Zero-point energy of ²³Na³²S⁻ from local energies

The ¹Σ⁺ state of ²³Na³²S⁻, not rotating, is modelled in cm⁻¹ on the whole line by

H = −2.471 d²/dx² + V, V = 10800y² − 100y³ + 200y⁴, y = 1 − e⁻ˣ < 1.

Here x = 1.4(r − 2.433) for a bond length r in Å, and the reduced mass 13.373 u gives the kinetic coefficient K = 2.471. V was fitted to CCSD(T)/def2-TZVPPD energies from 2.12 to 2.91 Å (rms error 2 cm⁻¹ about its unrounded minimum) and made to keep a single well outside that range; the rounded numbers define H.

Enclose the lowest eigenvalue E₀, and test the spectroscopic formulas for ²³Na³²S⁻ against it. All claims are about this model, not about experiment.

Bounds, including any figure marked "at least", are rounded outwards (lower ones down, upper ones up). Slacks and percentages come from the printed numbers.

Expanding, V = 10800(x² − 1.009x³ + 0.6157x⁴ + …). Perturbation theory then gives levels Y₀₀ + ωₑ(v + ½) − ωₑxₑ(v + ½)², with ωₑ = 2√(2.471·10800) = 326.721900, ωₑxₑ = 2.437078 and Dunham's constant Y₀₀ = 0.019973.

A Morse curve D(y − η)² has levels (2v + 1)√(KD)(1 − η) − K(v + ½)². With D = 10789.7 and η = 3×10⁻⁵, V minus that curve is about −9.711×10⁻⁶ + 0.6474y + 10.3y² − 100y³ + 200y⁴, which is at least −0.009 (lowest at y = −0.023). So

E₀ ≥ √(2.471·10789.7)·0.99997 − 2.471/4 − 0.009 ≥ 162.65.

For A = d/dx + W(y), H = K A†A + U with U = V − KW² + K(1 − y)dW/dy, so E₀ ≥ min U. A linear W repeats the Morse comparison. A term wy² in W would cancel the −100y³ at w ≈ −0.306, and keeps U bounded below for |w| < √(200/2.471) = 9.00. Take

W = −0.50463 + 66.123y − 0.306y²,
U ≈ 162.7607 + 0.0007388y − 3.083y² − 0.005361y³ + 199.8y⁴.

U has minima 162.7487 at y = −0.088 and 162.7489 at y = 0.088, so E₀ ≥ 162.748. That removes 81% of the Morse bound's slack. It is still 0.023 under the best upper bound below, 162.7714564. In an uncertified grid solution the discarded K⟨A†A⟩ accounts for under 10⁻⁵ cm⁻¹, and the rest is the mean of U above the bound.

From above, take φ = exp(−65.6x − 66.1e⁻ˣ). Integrating by parts, 132.2⟨yⁿ⁺¹⟩ = (1 − n)⟨yⁿ⟩ + n⟨yⁿ⁻¹⟩, so ⟨y⟩ = 0.007564, ⟨y²⟩ = 0.0075642965, ⟨y³⟩ = 5.722×10⁻⁵ and ⟨y⁴⟩ = 0.00017079. The kinetic energy is 2.471·65.6/2, and

E₀ ≤ ⟨H⟩ ≈ 81.048800 + 81.694402 − 0.005722 + 0.034158, at most 162.77164.

The local energy Hφ/φ ≈ 162.715 + 3.682y² − 100y³ + 200y⁴ has variance σ² = 0.10379. Also V ≥ 10800(y − 9×10⁻⁵)² − 1, which puts E₁ above 483.4. Temple's inequality, E₀ ≥ ⟨H⟩ − σ²/(E₁ − ⟨H⟩), then lowers ⟨H⟩ by 0.10379/(483.4 − 162.77164) ≈ 0.000324, to E₀ ≥ 162.77131.

Now multiply φ by a polynomial F(y). Any positive ψ gives Barta's bound E₀ ≥ min Hψ/ψ, which is the factorization with W = −ψ′/ψ; a linear program chooses F for it. Temple's bound uses the F of lowest energy (Ritz's). Each slack is the distance below 162.7714564, relative to the anharmonic shift |E₀ − ωₑ/2| = 0.589.

degree ≤ | Barta | slack | Temple | slack | Ritz (upper) | time
0 | 161.88 | 151% | 162.77131 | 0.025% | 162.77164 | 200 ms
2 | 162.63 | 24% | 162.771393 | 0.011% | 162.771483 | 400 ms
4 | 162.756 | 2.6% | 162.7714562 | 3.4×10⁻⁵% | 162.7714564 | 500 ms
6 | 162.77122 | 0.040% | 162.7714563 | 1.7×10⁻⁵% | 162.7714564 | 600 ms
8 | 162.7714477 | 0.0015% | 162.7714563 | 1.7×10⁻⁵% | 162.7714564 | 1.1 s

Barta's certificate for degree ≤ 4 is F = 1 + 0.00472y − 0.0097y² + 0.0989y³ + 0.023y⁴. Its local energy dips to 162.7563 at y = −0.091 and 162.7564 at y = 0.080, while φ has an rms width of 0.087 in y. Sturm's theorem shows that neither F nor (H − 162.756)(Fφ)/φ has a root with y ≤ 1.

Barta's bound passes Temple's for φ alone at degree 8. For ²³Na³²S⁻ the best enclosure is 162.7714563 ≤ E₀ ≤ 162.7714564 cm⁻¹. Hence ωₑ/2 = 163.361 is too high by at least 0.58, ωₑ/2 − ωₑxₑ/4 = 162.7517 is too low by at least 0.019 and ωₑ/2 − ωₑxₑ/4 + Y₀₀ = 162.771654 is too high by at least 0.00019.

Gaps and ratios use the printed bounds unless stated. Intermediate decimals and uncertified values are each rounded from full precision. The final lower bound is the table's at degree 6, and the worked certificates are lower rungs.